A one-dimensional complex A₂B₂C with contact forces

The real line holds two bosons A of mass 9 and charge −1, two bosons B of mass 1 and charge 1 and one particle C of mass 1 and charge −1. H = Σpᵢ²/2mᵢ + Σgᵢⱼδ(xᵢ − xⱼ) over ten pairs (ħ = 1), with the charges' products g(AA) = 1, g(AB) = −1, g(AC) = 1, g(BB) = 1 and g(BC) = −1. Is A₂B₂C stable, and where is the bottom E of its spectrum?

Decimal bounds are rounded outwards (lower ones down, upper ones up). Percentages come from the printed bounds.

A pair of reduced mass μ has the cusp exp(−κ|x|), with κ = −μg: κ(AA) = −1 × 9/2 = −9/2, κ(AB) = 1 × 9/10 = 9/10, κ(AC) = −1 × 9/10 = −9/10, κ(BB) = −1 × 1/2 = −1/2 and κ(BC) = 1 × 1/2 = 1/2. So AB is bound at −½ × 9/10 × 1 = −9/20 and BC is bound at −½ × 1/2 × 1 = −1/4.

Hall–Post: the internal kinetic energy is the sum of the pairs' relative ones with weights (mᵢ + mⱼ)/21, and each weight divides that pair's energy. Dropping the AA, AC and BB repulsion leaves E ≥ −4 × (9/20)/(10/21) − 2 × (1/4)/(2/21) = −903/100 = −9.0300.

Barta: E is at least the least Hψ/ψ of any positive ψ. The product ψ of the ten cusps cancels every δ, and decays in each gap at the rate a = Σκ of the pairs spanning it. With vᵢ = −∂ᵢ ln ψ/mᵢ, the 16 orderings up to reflection have
ordering | a | v | Hψ/ψ = −Σ½mv²
AABBC | −18/5, 9/5, 0, −4/5 | 2/5, −3/5, 9/5, 4/5, −4/5 | −23/5
AABCB | −18/5, 9/5, 0, 9/5 | 2/5, −3/5, 9/5, −9/5, 9/5 | −36/5
AACBB | −18/5, 9/5, 23/5, 9/5 | 2/5, −3/5, −14/5, 14/5, 9/5 | −59/5
ABABC | −18/5, −18/5, 0, −4/5 | 2/5, 0, −2/5, 4/5, −4/5 | −52/25
ABACB | −18/5, −18/5, 0, 9/5 | 2/5, 0, −2/5, −9/5, 9/5 | −117/25
ABBAC | −18/5, −18/5, −13/5, −4/5 | 2/5, 0, −1, −1/5, −4/5 | −43/25
ABBCA | −18/5, −18/5, −13/5, −18/5 | 2/5, 0, −1, 1, −2/5 | −61/25
ABCAB | −18/5, −18/5, −18/5, 9/5 | 2/5, 0, 0, −3/5, 9/5 | −99/25
ABCBA | −18/5, −18/5, −18/5, −18/5 | 2/5, 0, 0, 0, −2/5 | −36/25
ACABB | −18/5, −13/5, 23/5, 9/5 | 2/5, −1, −4/5, 14/5, 9/5 | −241/25
ACBAB | −18/5, −13/5, −18/5, 9/5 | 2/5, −1, 1, −3/5, 9/5 | −124/25
BAABC | 9/5, −18/5, 0, −4/5 | −9/5, 3/5, −2/5, 4/5, −4/5 | −23/5
BAACB | 9/5, −18/5, 0, 9/5 | −9/5, 3/5, −2/5, −9/5, 9/5 | −36/5
BABAC | 9/5, −18/5, −13/5, −4/5 | −9/5, 3/5, −1, −1/5, −4/5 | −106/25
BACAB | 9/5, −18/5, −18/5, 9/5 | −9/5, 3/5, 0, −3/5, 9/5 | −162/25
BBAAC | 9/5, 23/5, −13/5, −4/5 | −9/5, −14/5, 4/5, −1/5, −4/5 | −223/25
The least value, in AACBB, proves E ≥ −59/5 = −11.8000. The rate between AB and ABC is −18/5, so ψ is not normalizable and is no trial state.

The v need not be a gradient. Squaring ∂ᵢ + mᵢvᵢ proves E ≥ −max Σ½mv² whenever the separation speeds of two neighbours, before and after their exchange, add up to at least −2g: −2 for AA, 2 for AB, −2 for AC, −2 for BB and 2 for BC. The optimum rounds to this, with v reversed and negated in mirror images.
ordering | v | Σ½mv²
AABBC | 0, −0.33, 1.38, 0.38, 1.27 | 2.3209
AABCB | 0, −0.33, 1.27, 0.29, 1.4 | 2.31855
AACBB | 0, 0, −1.65, 1.33, 0.33 | 2.30015
ABABC | −0.46, −0.07, 0.22, 1.06, 1.07 | 2.3067
ABACB | −0.38, −0.02, 0.38, −1, 0.99 | 2.28985
ABBAC | −0.46, 0.33, −0.67, 0.49, 0 | 2.31155
ABBCA | −0.32, 0.45, −0.49, 1.56, 0.16 | 2.0141
ABCAB | −0.33, 0.15, 0.63, 0.05, 1.69 | 2.13905
ABCBA | −0.41, 0, 0, 0, 0.41 | 1.5129
ACABB | 0, −0.25, −0.26, 1.72, 0.83 | 2.1591
ACBAB | −0.08, −1.53, 0.03, 0.09, 1.38 | 2.18835
BAABC | −1.45, 0.16, −0.22, 1, 0.91 | 2.2983
BAACB | −1.48, 0.16, 0, −1.04, 1.05 | 2.30245
BABAC | −1.46, −0.25, −0.33, 0.45, 0 | 2.31275
BACAB | −1.4, 0.15, 0, −0.15, 1.4 | 2.1625
BBAAC | −0.79, −1.79, 0.29, 0, 0 | 2.29255
In BAABC, for instance, BA has 1.61 + 0.39 = 2 with ABABC, AA has 2 × (−0.38) = −0.76, AB has 1.22 + 0.78 = 2 with BABAC and BC has −0.09 + 2.09 = 2 with BAACB. Hence E ≥ −2.3209.

For an upper bound, let the rate in a gap depend freely on the two groups that it separates: a = 1.1 for A–AB₂C, 1.4 for B–A₂BC, 0.29 for C–A₂B₂, 2.6 for A₂–B₂C, 0.86 for AB–ABC, 1.7 for AC–AB₂, 3.5 for B₂–A₂C and 1.1 for BC–A₂B.
ordering | probability, rounded to sum to 1 | v | Σ½mv² | contacts Σga
AABBC | 0.0699 | −11/90, −1/6, 1.5, 0.81, 0.29 | 1.687 | 1.1 − 2.6 + 1.1 − 0.29 = −0.69
AABCB | 0.0145 | −11/90, −1/6, 1.5, −0.3, 1.4 | 2.342 | 1.1 − 2.6 − 1.1 − 1.4 = −4
AACBB | 0.0046 | −11/90, −1/6, −0.9, 2.1, 1.4 | 3.782 | 1.1 + 2.6 − 3.5 + 1.4 = 1.6
ABABC | 0.2113 | −11/90, 0.24, −2/75, 0.81, 0.29 | 0.4693 | −1.1 − 0.86 − 1.1 − 0.29 = −3.35
ABACB | 0.0438 | −11/90, 0.24, −2/75, −0.3, 1.4 | 1.124 | −1.1 − 0.86 + 1.1 − 1.4 = −2.26
ABBAC | 0.1367 | −11/90, 0.24, −0.84, 47/300, 0.29 | 0.6013 | −1.1 + 0.86 − 1.7 + 0.29 = −1.65
ABBCA | 0.0361 | −11/90, 0.24, −0.84, 0.6, 11/90 | 0.6960 | −1.1 + 0.86 − 1.7 + 1.1 = −0.84
ABCAB | 0.0560 | −11/90, 0.24, 0, −0.06, 1.4 | 1.092 | −1.1 − 0.86 + 0.86 − 1.4 = −2.5
ABCBA | 0.0356 | −11/90, 0.24, 0, −0.24, 11/90 | 0.1920 | −1.1 − 0.86 − 0.86 − 1.1 = −3.92
ACABB | 0.0070 | −11/90, −0.6, −0.2, 2.1, 1.4 | 3.612 | 1.1 + 1.7 − 3.5 + 1.4 = 0.7
ACBAB | 0.0283 | −11/90, −0.6, 0.84, −0.06, 1.4 | 1.596 | 1.1 − 1.7 − 0.86 − 1.4 = −2.86
BAABC | 0.1660 | −1.4, 0.06, −2/75, 0.81, 0.29 | 1.370 | −1.4 + 0.86 − 1.1 − 0.29 = −1.93
BAACB | 0.0344 | −1.4, 0.06, −2/75, −0.3, 1.4 | 2.024 | −1.4 + 0.86 + 1.1 − 1.4 = −0.84
BABAC | 0.1074 | −1.4, 0.06, −0.84, 47/300, 0.29 | 1.502 | −1.4 − 0.86 − 1.7 + 0.29 = −3.67
BACAB | 0.0220 | −1.4, 0.06, 0, −0.06, 1.4 | 1.992 | −1.4 + 0.86 + 0.86 − 1.4 = −1.08
BBAAC | 0.0264 | −1.4, −2.1, 0.2, 47/300, 0.29 | 3.518 | 1.4 − 3.5 + 1.7 + 0.29 = −0.11
The unrounded entries give E ≤ −1.1295, and sums of 3, 8 and 24 such functions, with identical particles told apart and then symmetrized, give −1.1775, −1.3293 and −1.3816 (2.9 s).

Against E ≤ −1.3816, relative gaps are 554% for Hall–Post, 754% for Barta and 67% for the unrounded v, whose bound is −2.3038 (50 ms). Dropping the AA repulsion lowers that to −2.453. Dropping the AC repulsion lowers that to −2.728. Dropping the BB repulsion lowers that to −2.858.

The same bound on the fragments gives thresholds of at least −1.8767 for C + A₂B₂, at least −1.4523 for BC + A₂B, at least −1.3855 for B + A₂BC, at least −1.1540 for AB + ABC, at least −1.1392 for A + AB₂C, at least −0.6464 for AC + AB₂, at least −0.4445 for A₂ + B₂C and 0 for B₂ + A₂C. The upper bound is not below the value for C + A₂B₂, so stability is left open.